Testing a local energy with a kink for a quadratic-plus-quartic potential on the line

(a) A particle on the line has H = −d²/dx² + V with V = x⁴/2 − x² (ħ²/2m = 1). E₀ is its lowest energy. It is claimed that ξ = exp(2|x| − 67x²/40 + 7|x|³/30) has Hξ/ξ ≥ C = −13/20 for x ≠ 0, and hence that E₀ ≥ C. Check the argument and its conclusion.
(b) As in (a), with V = x⁴/2 − 2x², ξ = exp(2|x| − 5x²/4 + |x|³/6) and C = −3/2.

Bounds are rounded outwards (lower ones down, upper ones up). Gaps and percentages come from the rounded numbers as printed.

(a) The ground state has no node, so work among even states. By symmetry all formulas are written for x > 0.

With W = −ξ′/ξ = −7x²/10 + 67x/20 − 2 and U = V + W′ − W²,
  W′ = 67/20 − 7x/5 and W² = 49x⁴/100 − 469x³/100 + 5609x²/400 − 67x/5 + 4
  U = x⁴/100 + 469x³/100 − 6009x²/400 + 12x − 13/20
  U + 13/20 = x⁴/100 + 469x³/100 − 6009x²/400 + 12x = (1/100)x²(x − 3/2)² + (118/25)x(x − 51/32)² + 141x/12800 ≥ 0
so the premise is right. But W jumps from 2 to −2 at the origin, which adds −4δ(x) to U. The argument proves only H + 4δ(x) ≥ −13/20.

For real W(x), integrating ‖ψ′ + Wψ‖² by parts gives H = A†A + U, with A = d/dx + W and U = V + W′ − W² (W(0) = 0 leaves no boundary term). As A†A ≥ 0, E₀ ≥ inf U, and a number lies under U if the difference can be written with no negative term. With W = ax², U = (1/2 − a²)x⁴ − x² + 2ax, and inf U is largest near a = 0.640. For W = x²/2,
  W′ = x and W² = x⁴/4
  U = x⁴/4 − x² + x
  U = x(x − 1)²(x/4 + 7/16) + (1/16)x(x − 3)² ≥ 0
so E₀ ≥ 0. That exceeds C, so the conclusion happens to be true.

Upper bound. The mean energy of any trial state is at least E₀. The state ψ = e^(−ax²/2) has ⟨xⁿ⁺²⟩/⟨xⁿ⟩ = (n + 1)/(2a), and kinetic energy a/2. So ⟨H⟩ = a/2 + 3/(8a²) − 1/(2a), which has a minimum near a = 0.861, and a = 1 gives E₀ ≤ 1/2 + 3/8 − 1/2 = 3/8 = 0.375.

A more flexible state does better. Take ψ = (1 + 3x²/4)φ with φ = e^(−3x²/4), so that ψ′/φ = −9x³/8. Averaging over the normalized φ², ⟨xⁿ⁺²⟩/⟨xⁿ⟩ = (n + 1)/3, so ⟨x²⟩ = 1/3, ⟨x⁴⟩ = 1/3, ⟨x⁶⟩ = 5/9 and ⟨x⁸⟩ = 35/27. Then
  norm = ⟨9x⁴/16 + 3x²/2 + 1⟩ = 3/16 + 1/2 + 1 = 27/16
  kinetic = ⟨81x⁶/64⟩ = 45/64
  potential = ⟨9x⁸/32 + 3x⁶/16 − x⁴ − x²⟩ = 35/96 + 5/48 − 1/3 − 1/3 = −19/96
and E₀ ≤ (45/64 − 19/96)/(27/16) = 97/324 < 0.2994.

So 0.0000 ≤ E₀ ≤ 0.2994, a gap of 38% of the zero-point energy (0.794). Numerically (uncertified) E₀ ≈ 0.29447. On the same scale the lower bound misses it by 37%, and the upper bounds 0.3750 and 0.2994 by 10% and 0.62%. C = −0.65 lies below the numerical E₀ by 119% of that scale.

(b) With W = −ξ′/ξ = −x²/2 + 5x/2 − 2 and U = V + W′ − W²,
  W′ = 5/2 − x and W² = x⁴/4 − 5x³/2 + 33x²/4 − 10x + 4
  U = x⁴/4 + 5x³/2 − 41x²/4 + 9x − 3/2
  U + 3/2 = x⁴/4 + 5x³/2 − 41x²/4 + 9x = x(x − 3/2)²(x/4 + 23/96) + (289/96)x(x − 57/34)² ≥ 0
so the premise is right. But W jumps from 2 to −2 at the origin, which adds −4δ(x) to U. The argument proves only H + 4δ(x) ≥ −3/2.

With W = bx² + ax, U = (1/2 − b²)x⁴ − 2abx³ − (a² + 2)x² + 2bx + a, and inf U is largest near a = −0.677 and b = 0.707. For W = 2x²/3 − 2x/3,
  W′ = 4x/3 − 2/3 and W² = 4x⁴/9 − 8x³/9 + 4x²/9
  U = x⁴/18 + 8x³/9 − 22x²/9 + 4x/3 − 2/3
  U + 1 = x⁴/18 + 8x³/9 − 22x²/9 + 4x/3 + 1/3 = (x − 4/3)²(x²/18 + 33x/32 + 3/16) + 5x³/864 + 25x²/1296 ≥ 0
so E₀ ≥ −1. That exceeds C, so the conclusion happens to be true.

Upper bound. The state ψ = e^(−ax²/2) has ⟨xⁿ⁺²⟩/⟨xⁿ⟩ = (n + 1)/(2a), and kinetic energy a/2. So ⟨H⟩ = a/2 + 3/(8a²) − 1/a, which has a minimum near a = 0.627, and a = 1/2 gives E₀ ≤ 1/4 + 3/2 − 2 = −1/4 = −0.25.

A more flexible state does better. Take ψ = (1 + 4x²/3)φ with φ = e^(−2x²/3), so that ψ′/φ = 4x/3 − 16x³/9. Averaging over the normalized φ², ⟨xⁿ⁺²⟩/⟨xⁿ⟩ = 3(n + 1)/8, so ⟨x²⟩ = 3/8, ⟨x⁴⟩ = 27/64, ⟨x⁶⟩ = 405/512 and ⟨x⁸⟩ = 8505/4096. Then
  norm = ⟨16x⁴/9 + 8x²/3 + 1⟩ = 3/4 + 1 + 1 = 11/4
  kinetic = ⟨256x⁶/81 − 128x⁴/27 + 16x²/9⟩ = 5/2 − 2 + 2/3 = 7/6
  potential = ⟨8x⁸/9 − 20x⁶/9 − 29x⁴/6 − 2x²⟩ = 945/512 − 225/128 − 261/128 − 3/4 = −1383/512
and E₀ ≤ (7/6 − 1383/512)/(11/4) = −2357/4224 < −0.558.

So −1.000 ≤ E₀ ≤ −0.558, a gap of 32% of the zero-point energy (1.40). Numerically (uncertified) E₀ ≈ −0.5990. On the same scale the lower bound misses it by 29%, and the upper bounds −0.250 and −0.558 by 25% and 2.9%. C = −1.5 lies below the numerical E₀ by 64% of that scale.